A sum of squares for spinless fermions on a square pyramid

The c are fermion operators, and n = c†c. There are N particles. Enclose the lowest eigenvalue E₀ of
  (a) H = n₁n₂ + n₁n₄ + 3n₁n₅ + n₂n₃ + 3n₂n₅ + n₃n₄ + 3n₃n₅ + 3n₄n₅ + (c†₁c₂ + c†₁c₄ + 2c†₁c₅ + c†₂c₃ + 2c†₂c₅ + c†₃c₄ + 2c†₃c₅ + 2c†₄c₅ + h.c.); N = 2
  (b) H = −n₁n₂ − n₁n₄ + 2n₁n₅ − n₂n₃ + 2n₂n₅ − n₃n₄ + 2n₃n₅ + 2n₄n₅ − (c†₁c₂ + c†₁c₄ + 2c†₁c₅ + c†₂c₃ + 2c†₂c₅ + c†₃c₄ + 2c†₃c₅ + 2c†₄c₅ + h.c.); N = 2

Bounds are rounded outwards (lower ones down, upper ones up). Unless stated otherwise, percentages come from the rounded numbers as printed.

(a) The aim is to write the energy as a constant plus squares A†A, whose means cannot be negative. H is unchanged by complex conjugation and the site permutations (1 2 3 4) and (1 3). Average the ground state over the group that these generate, and write ≃ between operators that then have equal means. Then H ≃ 8c†₁c₂ + 16c†₁c₅ + 4n₁n₂ + 12n₁n₅. Take
  A₁ = 6c₁ − 5c₃ + 3n₃c₂ + 11n₃c₄ + 11n₃c₅ − 6n₅c₁ + 3n₅c₂ − 10n₅c₄
    A₁†A₁ = 36n₁ + 25n₃ − 36n₁n₅ + 9n₂n₃ + 9n₂n₅ + 121n₃n₄ + 121n₃n₅ + 100n₄n₅ + 18n₂n₃n₅ − 220n₃n₄n₅ − (30c†₁c₃ − 18n₃c†₁c₂ − 66n₃c†₁c₄ − 66n₃c†₁c₅ − 33n₃c†₂c₄ − 33n₃c†₂c₅ − 121n₃c†₄c₅ − 30n₅c†₁c₃ + 15n₅c†₂c₃ + 30n₅c†₂c₄ − 50n₅c†₃c₄ + 18n₃n₅c†₁c₂ + 66n₃n₅c†₁c₄ − 3n₃n₅c†₂c₄ + h.c.) ≃ 61n₁ − 60c†₁c₃ + 130n₁n₂ + 194n₁n₅ + 168n₁c†₂c₃ + 308n₁c†₂c₅ + 132n₁c†₃c₅ + 66n₂c†₁c₃ + 70n₅c†₁c₂ − 202n₁n₂n₅ − 168n₁n₅c†₂c₃ + 6n₂n₅c†₁c₃
  A₂ = 10 − 6n₃ − 3n₄ − 10n₅ + 5c†₁c₂ + 6c†₁c₄ + 9c†₁c₅ + c†₂c₃ + 4c†₂c₅ + 11n₁n₅ + 6n₃n₅
    A₂†A₂ = 100 + 25n₂ − 83n₃ − 15n₄ − 3n₅ − 25n₁n₂ − 36n₁n₄ + 40n₁n₅ − n₂n₃ − 16n₂n₅ + 36n₃n₄ + 84n₃n₅ + 60n₄n₅ − 66n₁n₄n₅ − 36n₃n₄n₅ + (50c†₁c₂ + 60c†₁c₄ + 90c†₁c₅ + 10c†₂c₃ + 30c†₂c₄ + 85c†₂c₅ + 4c†₃c₅ + 54c†₄c₅ − 30n₁c†₂c₄ − 45n₁c†₂c₅ − 54n₁c†₄c₅ − 4n₂c†₃c₅ − 30n₃c†₁c₂ − 36n₃c†₁c₄ − 54n₃c†₁c₅ − 24n₃c†₂c₅ − 15n₄c†₁c₂ − 27n₄c†₁c₅ − 3n₄c†₂c₃ − 12n₄c†₂c₅ − 31n₅c†₁c₂ + 6n₅c†₁c₄ − 10n₅c†₂c₃ − 6c†₁c†₃c₄c₂ − 9c†₁c†₃c₅c₂ − 24c†₁c†₅c₄c₂ + 11n₁n₅c†₂c₃ + 30n₃n₅c†₁c₂ + 36n₃n₅c†₁c₄ + h.c.) ≃ 100 − 73n₁ − 3n₅ + 240c†₁c₂ + 60c†₁c₃ + 466c†₁c₅ − 26n₁n₂ + 168n₁n₅ − 168n₁c†₂c₃ − 308n₁c†₂c₅ − 132n₁c†₃c₅ − 60n₂c†₁c₃ − 70n₅c†₁c₂ − 102n₁n₂n₅ + 154n₁n₅c†₂c₃
  (Σn − 2) ≃ −2 + 4n₁ + n₅, whose mean is 0
Let W = A₁†A₁ + A₂†A₂ + 3(Σn − 2), and compare it with the energy term by term:
operator | coefficient in W | in 30H
c†₁c₂ | 240 | 240
c†₁c₅ | 466 | 480
n₁n₂ | 130 − 26 = 104 | 120
n₁n₅ | 194 + 168 = 362 | 360
n₁ | 61 − 73 + 3·4 = 0 | 0
c†₁c₃ | −60 + 60 = 0 | 0
n₅c†₁c₂ | 70 − 70 = 0 | 0
n₁c†₂c₃ | 168 − 168 = 0 | 0
n₁c†₃c₅ | 132 − 132 = 0 | 0
n₁n₅c†₂c₃ | −168 + 154 = −14 | 0
n₁n₂n₅ | −202 − 102 = −304 | 0
n₂c†₁c₃ | 66 − 60 = 6 | 0
n₁c†₂c₅ | 308 − 308 = 0 | 0
n₂n₅c†₁c₃ | 6 | 0
n₅ | −3 + 3 = 0 | 0
1 | 100 + 3·(−2) = 94 | 0
So 30H ≃ W − 94 + 14c†₁c₅ + 16n₁n₂ − 2n₁n₅ − 6n₂c†₁c₃ + 304n₁n₂n₅ + 14n₁n₅c†₂c₃ − 6n₂n₅c†₁c₃. As ⟨W⟩ ≥ 0 and products of n's have means in [0, 1] and the other terms in [−½, ½], E₀ ≥ (−94 − 7 − 2 − 3 − 7 − 3)/30 = −58/15 ≥ −3.8667.

For an upper bound, take the state (unnormalized; a ket lists its sites' occupations, and its own creation operators stand in the order of those sites):
  |11000⟩ + |10010⟩ − |10001⟩ − |01100⟩ + |01001⟩ + |00110⟩ − |00101⟩ + |00011⟩ on sites 1, 2, 3, 4 and 5, with ⟨c†₁c₂⟩ = ⟨c†₁c₄⟩ = ⟨c†₂c₃⟩ = ⟨c†₃c₄⟩ = −1/8, ⟨c†₁c₅⟩ = ⟨c†₂c₅⟩ = ⟨c†₃c₅⟩ = ⟨c†₄c₅⟩ = −1/4, ⟨n₁n₂⟩ = ⟨n₁n₄⟩ = ⟨n₁n₅⟩ = ⟨n₂n₃⟩ = ⟨n₂n₅⟩ = ⟨n₃n₄⟩ = ⟨n₃n₅⟩ = ⟨n₄n₅⟩ = 1/8
This gives 8·(−1/8) + 16·(−1/4) = −5 from the hopping and 16·(1/8) = 2 from the interaction. So ⟨H⟩ = −3.

Hence −3.8667 ≤ E₀ ≤ −3, a gap of 17% of the energy that the trial state gains by hopping (5). Numerically (uncertified) E₀ ≈ −3.0000, so the lower bound has all of the slack. Of the unrounded lower bound's slack in the ground state, in shares rounded to add up, the squares in turn hold 7%, 18%, and the leftover terms 75%.

(b) Average as before. Then H ≃ −8c†₁c₂ − 16c†₁c₅ − 4n₁n₂ + 8n₁n₅. Take
  A₁ = 6c₁ − c₂ + 9c₃ − 9c₅ − 6n₁c₅ − 2n₂c₁ − 2n₂c₃ − 6n₂c₅ + 6n₃c₅
    A₁†A₁ = 36n₁ + n₂ + 81n₃ + 81n₅ − 20n₁n₂ + 144n₁n₅ − 32n₂n₃ + 144n₂n₅ − 72n₃n₅ + 72n₁n₂n₅ − 72n₁n₃n₅ − 72n₂n₃n₅ − (6c†₁c₂ − 54c†₁c₃ + 54c†₁c₅ + 9c†₂c₃ − 9c†₂c₅ + 81c†₃c₅ − 6n₁c†₂c₅ + 54n₁c†₃c₅ + 26n₂c†₁c₃ + 6n₂c†₁c₅ + 24n₂c†₃c₅ − 36n₃c†₁c₅ + 6n₃c†₂c₅ − 12n₁n₂c†₃c₅ + 12n₂n₃c†₁c₅ + h.c.) ≃ 118n₁ + 81n₅ − 30c†₁c₂ + 108c†₁c₃ − 252c†₁c₅ − 52n₁n₂ + 216n₁n₅ − 60n₁c†₂c₅ − 36n₁c†₃c₅ − 52n₂c†₁c₃ − 72n₁n₃n₅
  A₂ = 3c†₁ + 3c†₂ + 3c†₃ + 3c†₄ + 5c†₅ + n₁c†₄ − 2n₄c†₅
    A₂†A₂ = 61 − 2n₁ − 9n₂ − 9n₃ − 25n₄ − 25n₅ − 7n₁n₄ + 16n₄n₅ − (9c†₁c₂ + 9c†₁c₃ + 12c†₁c₄ + 15c†₁c₅ + 9c†₂c₃ + 9c†₂c₄ + 15c†₂c₅ + 9c†₃c₄ + 15c†₃c₅ + 9c†₄c₅ + 3n₁c†₂c₄ + 3n₁c†₃c₄ + 3n₁c†₄c₅ − 6n₄c†₁c₅ − 6n₄c†₂c₅ − 6n₄c†₃c₅ + h.c.) ≃ 61 − 45n₁ − 25n₅ − 78c†₁c₂ − 36c†₁c₃ − 108c†₁c₅ − 7n₁n₂ + 16n₁n₅ − 6n₁c†₂c₃ + 18n₁c†₂c₅ + 12n₁c†₃c₅ − 6n₂c†₁c₃
  A₃ = n₄ + 3c†₂c₃ − 4c†₄c₃ (a G condition, as squares of one-body operators are called)
    A₃†A₃ = 25n₃ + n₄ − 9n₂n₃ − 16n₃n₄ − (4c†₃c₄ − 12n₃c†₂c₄ − 3n₄c†₂c₃ + h.c.) ≃ 26n₁ − 8c†₁c₂ − 25n₁n₂ + 6n₁c†₂c₃ + 24n₂c†₁c₃
  (Σn − 2) ≃ −2 + 4n₁ + n₅, whose mean is 0
Let W = A₁†A₁ + 3A₂†A₂ + 3A₃†A₃ − 15(Σn − 2):
operator | in W | in 36H
c†₁c₂ | −30 + 3·(−78) + 3·(−8) = −288 | −288
c†₁c₅ | −252 + 3·(−108) = −576 | −576
n₁n₂ | −52 + 3·(−7) + 3·(−25) = −148 | −144
n₁n₅ | 216 + 3·16 = 264 | 288
n₁ | 118 + 3·(−45) + 3·26 − 15·4 = 1 | 0
c†₁c₃ | 108 + 3·(−36) = 0 | 0
n₂c†₁c₃ | −52 + 3·(−6) + 3·24 = 2 | 0
n₁c†₂c₅ | −60 + 3·18 = −6 | 0
n₁c†₃c₅ | −36 + 3·12 = 0 | 0
n₅ | 81 + 3·(−25) − 15 = −9 | 0
n₁n₃n₅ | −72 | 0
n₁c†₂c₃ | 3·(−6) + 3·6 = 0 | 0
1 | 3·61 − 15·(−2) = 213 | 0
So 36H ≃ W − 213 − n₁ + 9n₅ + 4n₁n₂ + 24n₁n₅ + 6n₁c†₂c₅ − 2n₂c†₁c₃ + 72n₁n₃n₅. Thus E₀ ≥ (−213 − 1 − 3 − 1)/36 = −109/18 ≥ −6.0556.

For an upper bound, take the state:
  3|11000⟩ + 5|10100⟩ + 3|10010⟩ + 3|10001⟩ + 3|01100⟩ − 3|00110⟩ − 3|00101⟩ on sites 1, 2, 3, 4 and 5, with ⟨c†₁c₂⟩ = ⟨c†₁c₄⟩ = ⟨c†₁c₅⟩ = ⟨c†₂c₃⟩ = ⟨c†₃c₄⟩ = ⟨c†₃c₅⟩ = 15/79, ⟨c†₂c₅⟩ = ⟨c†₄c₅⟩ = 18/79, ⟨n₁n₂⟩ = ⟨n₁n₄⟩ = ⟨n₁n₅⟩ = ⟨n₂n₃⟩ = ⟨n₃n₄⟩ = ⟨n₃n₅⟩ = 9/79, ⟨n₂n₅⟩ = ⟨n₄n₅⟩ = 0
This gives −16·(15/79) − 8·(18/79) = −384/79 from the hopping and 0 from the interaction. So ⟨H⟩ = −384/79 ≤ −4.8607.

Hence −6.0556 ≤ E₀ ≤ −4.8607, a gap of 25% of the energy that the trial state gains by hopping (4.861). Numerically E₀ ≈ −4.8687, so the lower bound has over 99% of the slack. The squares hold 14%, 10%, 54%, and the leftover terms 22%.